Conditions for an energy difference from 2-RDM bounds: 4 electrons in 5 orbitals of VH₄⁺ with its V–H2, V–H3, V–H4 and V–H5 bonds stretched to 3.55 Å

VH₄⁺, tetrahedral at the metal, with its V–H2, V–H3, V–H4 and V–H5 bonds stretched from 1.68 to 3.55 Å. We keep 4 electrons in 5 delocalized RHF/def2-SVP orbitals, named by their main parts, and freeze the other 22. Filled in the mean field: 1 = σ(V–H4) − σ(V–H5), 2 = σ(V–H4) + σ(V–H5). Empty: 3 = σ*(V–H4) − σ*(V–H5), 4 = σ*(V–H4) + σ*(V–H5), 5 = dz²(V).

H = Σ h_pq E_pq + ½ Σ (pq|rs)(E_pq E_rs − δ_qr E_ps), where E_pq = a_p†a_q + b_p†b_q, and a and b annihilate up and down electrons. Our bounds are for this finite model, defined by these rounded integrals, with h_pq = h_qp, (pq|rs) = (qp|rs) = (rs|pq) and all others zero. All energies are in millihartree.
h11 = −1336, h22 = −1230, h33 = −1229, h44 = −1148, h55 = −1514, h13 = −228, h24 = −152, h25 = 10, h45 = 11
(11|11) = 354, (11|22) = 282, (11|33) = 320, (11|44) = 278, (11|55) = 436, (22|22) = 262, (22|33) = 281, (22|44) = 258, (22|55) = 307, (33|33) = 326, (33|44) = 281, (33|55) = 349, (44|44) = 262, (44|55) = 303, (55|55) = 685
(12|12) = 61, (13|13) = 163, (14|14) = 45, (15|15) = 10, (23|23) = 84, (24|24) = 100, (25|25) = 10, (34|34) = 90, (35|35) = 7, (45|45) = 9
(11|13) = 111, (11|24) = 54, (11|25) = −3, (11|45) = −3, (22|13) = 29, (22|24) = 8, (22|25) = −1, (22|45) = −2, (33|13) = 38, (33|24) = −5, (33|25) = −3, (33|45) = −2, (44|13) = 26, (44|24) = 6, (44|25) = −2, (44|45) = −2, (55|13) = 235, (55|24) = 148, (55|25) = 2, (55|45) = 3
(12|14) = −36, (12|15) = 2, (12|23) = −60, (12|34) = 70, (12|35) = 3, (13|24) = 116, (13|25) = −3, (13|45) = −2, (14|15) = 2, (14|23) = 59, (14|34) = −52, (14|35) = 2, (15|23) = 2, (15|34) = 2, (15|35) = 9, (23|34) = −79, (23|35) = 1, (24|25) = −2, (24|45) = −1, (25|45) = 9, (34|35) = 2

Let Δ be the energy of the lowest doublet with 5 electrons less that of the lowest singlet with 4, which is the energy of attaching an electron within these orbitals. The difference of two lower bounds only estimates Δ. A rigorous window takes each lower bound against the other state's upper bound, so its width is the sum of the two gaps. Which conditions narrow it? The variational 2-RDM (two-electron reduced density matrix) lower bound, or bootstrap, is a semidefinite program. Its unknowns are the one- and two-body moments (expectation values), and it minimizes ⟨H⟩ under conditions that the true state meets. The moments that it finds, the minimizer, need not be those of any state. They can be taken real, and averaged over spin rotations and the changes of orbitals' signs that leave H unchanged. For an open shell, averaging over rotations makes the program smaller but the bound weaker. We start with the sum rules ⟨N⟩ = 4, ⟨E_pq N⟩ = 4⟨E_pq⟩ and ⟨S²⟩ = 0 for the singlet, or ⟨N⟩ = 5, ⟨E_pq N⟩ = 5⟨E_pq⟩ and ⟨S²⟩ = ¾ for the doublet, and with ⟨O†O⟩ ≥ 0 for every O that removes two electrons (the P condition), adds two (Q) or moves one (G). At each step we try further conditions, going on to larger ones, up to a limit, if none gains much. We shortlist them by their results, and from that list keep for both states the cheapest that narrows the window at least three quarters as much as the best. Where a cost differs between the states we give the larger.

For orbital 1, say, α1 = a1†a1, β1 = b1†b1, α1′ = 1 − α1, n1 = E11, m1 = 2 − n1, q1 = n1 − 1, S1 is its spin, and z1 and s1 project on zero and single occupation. Numbers are computed in floating point unless they are called proved. Proved bounds are rounded outwards. Unproved energies and gains can be off by 1 in their last digit, as we round them so that they add up. Working uses the printed numbers, an expectation value given without working uses the unrounded moments, and a 0 may be a small number rounded.

The upper bounds come from trial states. Their main configurations are given as the number of electrons in each orbital, with their weights rounded down.
With 4 electrons, the lowest singlet eigenvector is at −3795.871, with 02101 31.3%, 12001 26.4%, 01111 12.9%, 00121 11.9%, 11011 9.1%, 10021 7.9%.
With 5 electrons, the lowest doublet eigenvector is at −3998.471, with 02021 35.9%, 12101 17.3%, 22001 15.7%, 11111 11.8%, 01211 8.1%, 02201 4.0%.
They put Δ at −202.600.

Step 1. P, Q and G leave gaps of 6.973 and 8.241. So the difference of the two lower bounds has an error of −1.268, and the window on Δ has width 15.214.

We look at the singlet. We show a few of the moments, rounded, in units of 10⁻⁴. We mostly pick ones that differ a lot from the trial state's, or that a test below depends on.
moment | meaning | trial state | minimizer
q1 | excess electrons in orbital 1 | −5623 | −1842
q5 | excess electrons in dz²(V) | −1 | −2310
s5 | dz²(V) singly occupied | 9998 | 7598
m2q5 | holes in orbital 2 times excess electrons in dz²(V) | −1 | −3942
E31² | a pair from orbital 1 to orbital 3 | 0 | −3197
E52² | a pair from orbital 2 to dz²(V) | 0 | −792
E31E42 | electrons from orbital 1 to orbital 3 and from orbital 2 to orbital 4 | −324 | −1555
Against the trial state, the minimizer changes the terms of H that move no electrons by +31.74. Among the others, it saves most on moving a pair from orbital 1 to orbital 3 (−52.12), then two electrons from orbitals 1 and 2 to orbitals 3 and 4 (−29.49), then an electron from orbital 1 to orbital 3 (−16.45).

To find the numbered tests, we scan thousands of simple inequalities at the minimizer, and pick a few that it breaks, favouring short ones with a large estimated gain. For contrast, we sometimes add one that it meets.

(1) An orbital that is empty or doubly occupied acts as a spin ½ (Anderson's pseudospin), which adding a pair flips. W = ¼[(n2 − 1)(n5 − 1) − (E25² + E52²)] is a product of the pseudospins of orbital 2 and dz²(V). It is ¼ or −¾ if neither is singly occupied, and otherwise 0. So W ≤ ¼(1 − s5).
⟨¼(1 − s5) − W⟩ = ⟨¼ − ¼ q5 − ¼ s5 + ¼ m2q5 + ½ E52²⟩ = 2500 − ¼(−2310) − ¼(7598) + ¼(−3942) + ½(−792) = −203.5, which is impossible. The trial state gives 0.6.

(2) The spin of orbital 1 can couple to orbital 2 only while that holds one electron, and S1·S2 is −¾ in a singlet and ¼ in a triplet. So S1·S2 ≥ −¾ s2.
⟨¾ s2 + S1·S2⟩ = ¾(2273) + (−1006) ≈ 699, so it holds. The trial state gives 1237.

We look at the doublet.
moment | meaning | trial state | minimizer
q1 | excess electrons in orbital 1 | −3267 | 31
s4 | orbital 4 singly occupied | 2275 | 2400
q4q5 | excess electrons in orbital 4 times excess electrons in dz²(V) | −38 | −1049
S4·S5 | spin correlation of orbital 4 and dz²(V) | 75 | 1302
E31² | a pair from orbital 1 to orbital 3 | 2341 | −566
Against the trial state, the minimizer changes the terms of H that move no electrons by −2.99. Among the others, it saves most on moving a pair from orbital 1 to orbital 3 (−47.39), then an electron from orbital 2 to orbital 4 (−45.99), then a pair from orbital 2 to orbital 4 (−21.51).

Erdahl's T1 condition is ⟨O†O + OO†⟩ ≥ 0 for any sum O of products of three annihilators. The three-body terms cancel.
(3) This tests the amplitude for moving an electron from orbital 1 to orbital 3 with the T1 operators u = a1b4a5, v = a1a4b5 and w = a3b4a5, writing (u,v) for ⟨u†v + vu†⟩.
(u,u) = ⟨α1β4α5 + α1′β4′α5′⟩ = ⟨¼ + ¼ q1q4 + ¼ q1q5 + ¼ q4q5 − ⅓ S1·S4 + ⅓ S1·S5 − ⅓ S4·S5⟩ = 2500 + ¼(−4543) + ¼(−24) + ¼(−1049) − ⅓(62) + ⅓(414) − ⅓(1302) ≈ 779
(v,v) = ⟨α1α4β5 + α1′α4′β5′⟩ = ⟨¼ + ¼ q1q4 + ¼ q1q5 + ¼ q4q5 + ⅓ S1·S4 − ⅓ S1·S5 − ⅓ S4·S5⟩ = 2500 + ¼(−4543) + ¼(−24) + ¼(−1049) + ⅓(62) − ⅓(414) − ⅓(1302) ≈ 545
(w,w) = ⟨α3β4α5 + α3′β4′α5′⟩ = ⟨¼ + ¼ q3q4 + ¼ q3q5 + ¼ q4q5 − ⅓ S3·S4 + ⅓ S3·S5 − ⅓ S4·S5⟩ = 2500 + ¼(297) + ¼(−304) + ¼(−1049) − ⅓(−477) + ⅓(−988) − ⅓(1302) ≈ 1632
(u,v) = ⟨−a4†b5†b4a5⟩ = ⟨⅔ S4·S5⟩ = ⅔(1302) = 868
(u,w) = ⟨−a3†a1 + a3†a1β4 + a3†a1α5⟩ = ⟨⅓ E31q4 + ⅙ E31q5 + ⅙ E41E34 − ⅙ E51E35⟩ = ⅓(3926) + ⅙(−351) + ⅙(1279) − ⅙(1200) ≈ 1263
(v,w) = 0
For O = 5u − 4v − 3w, (O,O) = 25(779) + 16(545) + 9(1632) − 40(868) − 30(1263) + 24(0) = −29727, which is impossible. The trial state gives 37089.

(4) The spin of dz²(V) can couple to orbital 4 only while that holds one electron. So S4·S5 ≤ ¼ s4.
⟨¼ s4 − S4·S5⟩ = ¼(2400) − 1302 = −702, which is impossible. The trial state gives 494.

T2 is like T1, but for products of a creator followed by two annihilators. Braces limit O to some orbitals. Three sets in braces give the orbitals for each of O's three factors. Doublet or quartet limits O to that spin.
A condition's cost is its number of Lagrange multipliers: one for an equation or inequality, and r(r + 1)/2 for each spin block with r rows, which makes 1000 for P, Q and G. Its gain is the rise in the bound when we add it and solve again.
To search for good orbitals for a type of condition, we estimate the gains of many choices for one state, solve with up to three of the most promising, and list the best for that state. Other candidates may just take the orbitals of a numbered test. In all we solve with 14 conditions, and list 8.
condition | cost | singlet's gain | doublet's gain | error | width
(1) for every choice of orbitals | 20 | 0.013 | 0.000 | −1.281 | 15.201
(4) for every choice of orbitals | 20 | 0.000 | 0.213 | −1.055 | 15.001
doublet T1 on {1,3}{2,4}{2,4} | 36 | 2.679 | 0.707 | −3.240 | 11.828
T2 on {4,5} | 39 | 0.000 | 0.135 | −1.133 | 15.079
(3) for every choice of orbitals | 120 | 0.000 | 0.158 | −1.110 | 15.056
doublet T1 on {1,3}{2,5}{2,4,5} | 136 | 0.938 | 1.653 | −0.553 | 12.623
T2 on {1,4,5}†{5}{3,4,5} | 141 | 0.000 | 0.168 | −1.100 | 15.046
T1 on {1,3}{2,5}{2,4,5} | 157 | 0.938 | 1.653 | −0.553 | 12.623
We keep doublet T1 on {1,3}{2,4}{2,4}, and the gaps become 4.294 and 7.534. The window is narrower, but the two errors cancel less well than before.

Step 2. The doublet has the larger gap.
moment | meaning | trial state | minimizer
q1 | excess electrons in orbital 1 | −3267 | 142
q5 | excess electrons in dz²(V) | −19 | −2307
q1q3 | excess electrons in orbital 1 times excess electrons in orbital 3 | 350 | −2190
S4·S5 | spin correlation of orbital 4 and dz²(V) | 75 | 1339
E31² | a pair from orbital 1 to orbital 3 | 2341 | −848

The negative eigenvalues of the whole T1 matrix, over spin orbitals, add up to −6522 in those units, with most weight on products of the orbitals 145 (18%), 345 (13%), 245 (10%) and 123 (9%). Those of T2 add up to −23174, led by 4†45 (8%), 4†13 (4%), 3†13 (4%) and 3†14 (4%).

(5) This tests the spins and occupations of orbitals 1, 4 and 5 with the T1 operators u = a1a4b5, v = a1b4a5 and w = b1a4a5.
(u,u) = ⟨α1α4β5 + α1′α4′β5′⟩ = ⟨¼ + ¼ q1q4 + ¼ q1q5 + ¼ q4q5 + ⅓ S1·S4 − ⅓ S1·S5 − ⅓ S4·S5⟩ = 510
(v,v) = ⟨α1β4α5 + α1′β4′α5′⟩ = ⟨¼ + ¼ q1q4 + ¼ q1q5 + ¼ q4q5 − ⅓ S1·S4 + ⅓ S1·S5 − ⅓ S4·S5⟩ = 806
(w,w) = ⟨β1α4α5 + β1′α4′α5′⟩ = ⟨¼ + ¼ q1q4 + ¼ q1q5 + ¼ q4q5 − ⅓ S1·S4 − ⅓ S1·S5 + ⅓ S4·S5⟩ = 1336
(u,v) = ⟨−a4†b5†b4a5⟩ = ⟨⅔ S4·S5⟩ = 893
(u,w) = ⟨−a1†b5†b1a5⟩ = ⟨⅔ S1·S5⟩ = 362
(v,w) = ⟨−a1†b4†b1a4⟩ = ⟨⅔ S1·S4⟩ = 67
For O = 4u − 3v − w, (O,O) = 16(510) + 9(806) + 1336 − 24(893) − 8(362) + 6(67) = −7176, which is impossible. The trial state gives 30065.

(6) An odd number of electrons in orbitals 1, 2, 3 and 4 leaves a net spin. With Y = q1 − m2 + q3 + q4 and T = S1 + S2 + S3 + S4, Y + 2Tz is odd, so its square is at least 1, and averaging over rotations gives 3Y² + 4T² ≥ 3.
⟨Y²⟩ = ⟨3 + m2 − s1 + 2 z2 − s3 − s4 − 2 q1m2 + 2 q1q3 + 2 q1q4 − 2 m2q3 − 2 m2q4 + 2 q3q4⟩ = 7878
⟨T²⟩ = ⟨¾ s1 + ¾ s2 + ¾ s3 + ¾ s4 + 2 S1·S2 + 2 S1·S3 + 2 S1·S4 + 2 S2·S3 + 2 S2·S4 + 2 S3·S4⟩ = 449
⟨3Y² + 4T² − 3⟩ = 3(7878) + 4(449) − 30000 = −4570, which is impossible. The trial state gives 1411. Mixing in 4570/5981 ≈ 76% of the trial state would repair it, so alone it can close at most that much of the gap.

We solve with 23 conditions, and list 11. From a long list like this one we also drop some at random, but never the best of all for that state.
condition | cost | singlet's gain | doublet's gain | error | width
(6) alone | 1 | 0.000 | 0.097 | −3.143 | 11.731
(6) for every choice of orbitals | 5 | 0.000 | 0.097 | −3.143 | 11.731
(5) with any coefficients | 6 | 0.000 | 0.105 | −3.135 | 11.723
T1 on {2,3,4} | 37 | 0.208 | 0.000 | −3.448 | 11.620
T2 on {4,5} | 39 | 0.000 | 0.112 | −3.128 | 11.716
T1 on {5}{1,3}{2,4} | 46 | 0.000 | 0.531 | −2.709 | 11.297
T2 on {2,4}†{5}{2,4} | 46 | 0.000 | 0.211 | −3.029 | 11.617
(5) for every choice of orbitals | 60 | 0.000 | 0.101 | −3.139 | 11.727
T1 on {1,2,3,4} | 220 | 2.621 | 1.891 | −3.970 | 7.316
quartet T2 on {1,2,3,4} | 300 | 0.248 | 0.417 | −3.071 | 11.163
T1 on {2,4}{1,3,4}{2,3,5} | 396 | 0.783 | 1.697 | −2.326 | 9.348
We keep T1 on {1,2,3,4}, and the gaps become 1.673 and 5.643. The window is narrower, but the two errors cancel less well than before.

Step 3. The doublet has the larger gap.
moment | meaning | trial state | minimizer
q1 | excess electrons in orbital 1 | −3267 | −874
s4 | orbital 4 singly occupied | 2275 | 2239
q4q5 | excess electrons in orbital 4 times excess electrons in dz²(V) | −38 | −644
S4·S5 | spin correlation of orbital 4 and dz²(V) | 75 | 1416
E42 | an electron from orbital 2 to orbital 4 | 4510 | 3537

(7) W = S2·S4 − 2 S4·S5 vanishes unless orbital 4 has an unpaired electron. If only orbital 2 has one too, W ≥ −¾, and if only 5 has, W ≥ −½. If both have, W is −¼ in the quartet and ¼ ± ½√7 in the doublets. So, rounding down, W ≥ −(9/8) s4.
⟨(9/8) s4 + S2·S4 − 2 S4·S5⟩ = (9/8)(2239) + (−1239) − 2(1416) ≈ −1552, which is impossible. The trial state gives 919.

(8) This tests the spins and occupations of orbitals 1, 4 and 5 with the T1 operators u = a1a4b5, v = a1b4a5 and w = a1a4b4.
(u,u) = ⟨α1α4β5 + α1′α4′β5′⟩ = ⟨¼ + ¼ q1q4 + ¼ q1q5 + ¼ q4q5 + ⅓ S1·S4 − ⅓ S1·S5 − ⅓ S4·S5⟩ = 637
(v,v) = ⟨α1β4α5 + α1′β4′α5′⟩ = ⟨¼ + ¼ q1q4 + ¼ q1q5 + ¼ q4q5 − ⅓ S1·S4 + ⅓ S1·S5 − ⅓ S4·S5⟩ = 624
(w,w) = ⟨α1α4β4 + α1′α4′β4′⟩ = ⟨½ − ½ s4 + ½ q1q4⟩ = 1389
(u,v) = ⟨−a4†b5†b4a5⟩ = ⟨⅔ S4·S5⟩ = 944
(u,w) = ⟨−b5†b4 + b5†b4α1 + b5†b4α4⟩ = ⟨⅓ E54 − ½ E54m4 + ⅓ E54q1 + ⅙ E14E51⟩ = 285
(v,w) = ⟨a5†a4 − a5†a4α1 − a5†a4β4⟩ = ⟨−⅙ E54 + ½ E54m4 − ⅙ E54q1 + ⅙ E14E51⟩ = −274
For O = 4u − 4v − w, (O,O) = 16(637) + 16(624) + 1389 − 32(944) − 8(285) + 8(−274) = −13115, which is impossible. The trial state gives 37573.

We can ask that a few orbitals have a positive reduced density matrix, with only the electron numbers and spins that the other orbitals can complete. Its higher moments are new unknowns, shared with any other condition on those orbitals.
We solve with 24 conditions, and list 10.
condition | cost | singlet's gain | doublet's gain | error | width
T1 on {1}{4}{4,5} | 7 | 0.000 | 0.078 | −3.892 | 7.238
T2 on {4,5} | 39 | 0.000 | 0.172 | −3.798 | 7.144
T1 on {5}{1,3}{2,4} | 46 | 0.000 | 0.366 | −3.604 | 6.950
quartet T1 | 55 | 0.000 | 0.107 | −3.863 | 7.209
(7) for every choice of orbitals | 60 | 0.000 | 0.198 | −3.772 | 7.118
density matrix of {2,4,5} | 103 | 0.553 | 0.927 | −3.596 | 5.836
T1 on {1,3,4,5} | 220 | 0.062 | 0.390 | −3.642 | 6.864
all of T1 | 875 | 1.422 | 1.363 | −4.029 | 4.531
quartet T2 | 1275 | 0.714 | 0.666 | −4.018 | 5.936
T2 on {2,3,4,5} | 2380 | 0.373 | 0.664 | −3.679 | 6.279
We keep all of T1, and the gaps become 0.251 and 4.280.

Step 4. The doublet has the larger gap.
moment | meaning | trial state | minimizer
q1 | excess electrons in orbital 1 | −3267 | −966
q5 | excess electrons in dz²(V) | −19 | −1318
s5 | dz²(V) singly occupied | 9846 | 8535
E42 | an electron from orbital 2 to orbital 4 | 4510 | 3612
E31² | a pair from orbital 1 to orbital 3 | 2341 | 446

We solve with 3 conditions, and list 2.
condition | cost | singlet's gain | doublet's gain | error | width
quartet T1 | 55 | 0.000 | 0.000 | −4.029 | 4.531
T2 on {1,2,3,4,5}†{1,3,4}{2,3,4,5} | 6085 | 0.067 | 1.233 | −2.863 | 3.231
We keep T2 on {1,2,3,4,5}†{1,3,4}{2,3,4,5}, and the gaps become 0.184 and 3.047.

In one more step we find no promising test that differs much from the earlier ones. We solve with 4 conditions, but the one that we would keep narrows the window by under 1%. We stop without it.

T2′ extends T2 by letting each of its two squares add its own single annihilators, on any of the same orbitals, to O.
For comparison, P, Q and G would leave 0.251 and 4.280 with all of T1 at a cost of 875, or 1.621 and 1.083 with all of T2′ at a cost of 10455.

For the member of the multiplet with Sz = S, which S₊ annihilates, instead of the average over rotations, P, Q and G alone would cost 2795 and leave an energy gap of 5.727 for the doublet.

For the conditions that we kept, the Lagrange multipliers write H as a constant plus terms with nonnegative expectation values (a sum-of-squares certificate, too long to print). Rounding them and the trial states, checking in exact arithmetic and rounding the result outwards proves −3796.055 ≤ E(singlet) ≤ −3795.870 and −4001.519 ≤ E(doublet) ≤ −3998.471.
So −205.649 ≤ Δ ≤ −202.416.